Weighted clusters for the SU(4) Heisenberg model on the hyperoctagon lattice

SU(4) spins, each with four colours, sit on the infinite hyperoctagon lattice (the cubic three-coordinated net (10,3)-a). Its 3D cell has four sites (A1 to A4), and A3(0,1,0) is A3 shifted by (0,1,0) cells. Each cell's six bonds are equivalent, with J = 1: A1–A2, A1–A3(0,1,0), A1–A4(0,0,−1), A2–A3, A2–A4, A3–A4(1,0,0).
H = Σ J Pᵢⱼ counts each bond once. Pᵢⱼ swaps two sites' colours. Bound the ground-state energy per site, e.

Bounds are rounded outwards (lower ones down, upper ones up), and a tiny safety margin can shift even round values. Gaps and percentages come from the printed numbers.

Let p be the mean of ⟨P⟩ over the bonds. Then e = 1.5 p. The contents of Young diagrams with at most four rows show p ≥ −1 on a bond. Multiplying by 1.5 gives e ≥ −1.5000.

Any state bounds e from above. These repeat a unit along the given cell vectors, perhaps with commuting or disjoint gates on top, so that interval arithmetic can evaluate them on the infinite lattice.
optimized unit | repeated by | e ≤
four unentangled spins | (1,0,0) (0,1,0) (0,0,1) | 10⁻⁶
one 8-site cluster | (1,1,2) (1,0,0) (0,1,0) | −0.6315
one 8-site cluster joined by three 2-site gates | (1,1,2) (1,0,0) (0,1,0) | −0.7188

For Anderson's cluster bound, spread one cell's total coupling, 6 for p, over the matching terms in a cluster, to make an operator W. Averaged over its symmetry copies, ⟨W⟩ = 4e in the ground state, so e ≥ λ/4 for its lowest eigenvalue λ. The weights can be tuned, and other terms added with weights that cancel over equivalent places, since neither changes that average. These are five of 16 clusters tried with tuned weights, each the best trade-off of bound and simplicity in its size range, except IV, picked as a weaker contrast:
I, A1 with two of its three neighbours and two further sites: A1, A3(0,1,0), A4(0,0,−1), A2(0,1,0), A2(0,0,−1)
II, a bond with its four neighbours: A1, A2, A3, A4, A3(0,1,0), A4(0,0,−1)
III, A1 with its three neighbours and four further sites: A1, A2, A3(0,1,0), A4(0,0,−1), A2(0,1,0), A2(0,0,−1), A3(−1,0,−1), A4(1,1,0)
IV, a bond with its four neighbours and two further sites: A1, A2, A3, A4, A3(0,1,0), A4(0,0,−1), A3(−1,0,−1), A4(1,1,0)
V, A1 with its three neighbours and six further sites: A1, A2, A3(0,1,0), A4(0,0,−1), A3, A4, A2(0,1,0), A2(0,0,−1), A3(−1,0,−1), A4(1,1,0)

The table has certified lower bounds on e, with the number of free weights in brackets. The gap is from a row's best bound to the best trial state's energy, relative to 1.0938, that state's depth below the infinite-temperature energy 0.375.
cluster | sites | bonds | equal weights | tuned weights | added pair terms | added three-site terms | gap | seconds
I | 5 | 4 | −1.3568 | −1.3501 (1) | −1.3501 (2) | −1.3501 (4) | 58% | 0.2
II | 6 | 5 | −1.2425 | −1.1711 (1) | −1.1022 (2) | −1.1022 (3) | 35% | 0.3
III | 8 | 7 | −1.2099 | −1.1028 (3) | −1.0474 (9) | −1.0433 (23) | 30% | 1
IV | 8 | 7 | −1.2086 | −1.1174 (3) | −1.0607 (9) | −1.0566 (23) | 31% | 1
V | 10 | 9 | −1.2182 | −1.0803 (1) | −1.0136 (3) | not run | 27% | 3
On V, tuned weights close 28% of the gap from −1.2182 and added pair terms 13%.

Number the sites of V from 1 to 10. Each row's terms share its weight evenly.
for | terms | equal weight | mean in a ground state of that W | tuned weight
p | 1–2, 1–3, 1–4 | 2 | −0.510 | 3.9
p | 2–5, 2–6, 3–7, 3–10, 4–8, 4–9 | 4 | −0.963 | 2.1
Equal weights let p be −0.963 on 2–5 but −0.510 on the equivalent 1–2. Tuning gives these two terms the weights 0.35 and 1.3, and both means become −0.720 in a mixture of the tuned W's lowest states. For the Young diagrams [3,3,3,1], [3,3,2,2], [4,2,2,2], [4,3,2,1], [5,2,2,1], W's lowest levels are −4.3210, −4.2066, −4.1525, −4.1324, −4.0716, and no other sector goes below the least of them. With these rounded weights, interval Cholesky factorization proves W ≥ −4.3211, so e ≥ −1.0803.

That optimum still tells apart operators that the lattice makes equivalent. Added terms equalize the set below.
added terms | mean beforehand | weight
P on 1–5, 1–6, 1–7, 1–8, 1–9, 1–10 | 0.010 | 0.66
P on 2–3, 2–4, 3–4 | −0.184 | −0.35
P on 5–6, 7–10, 8–9 | −1.000 | −0.31
The two earlier weights are now 3.83, 2.17. With this rounding, W ≥ −4.0554, so e ≥ −1.0139, a gain of 0.0664. The table's −1.0136 comes from a separate certificate, with the weights tuned to seven decimals.

The best lower bound is the table's entry for V with added pair terms, whose certificate isn't printed. So −1.0136 ≤ e ≤ −0.7188, which is 0.7188 to 1.0136 below the unentangled state's 0. Diagonalizing 8 sites with periods (1,1,0) (1,0,1) (0,1,1) gives an uncertified −1.0699, which the lower bound rules out for the infinite lattice.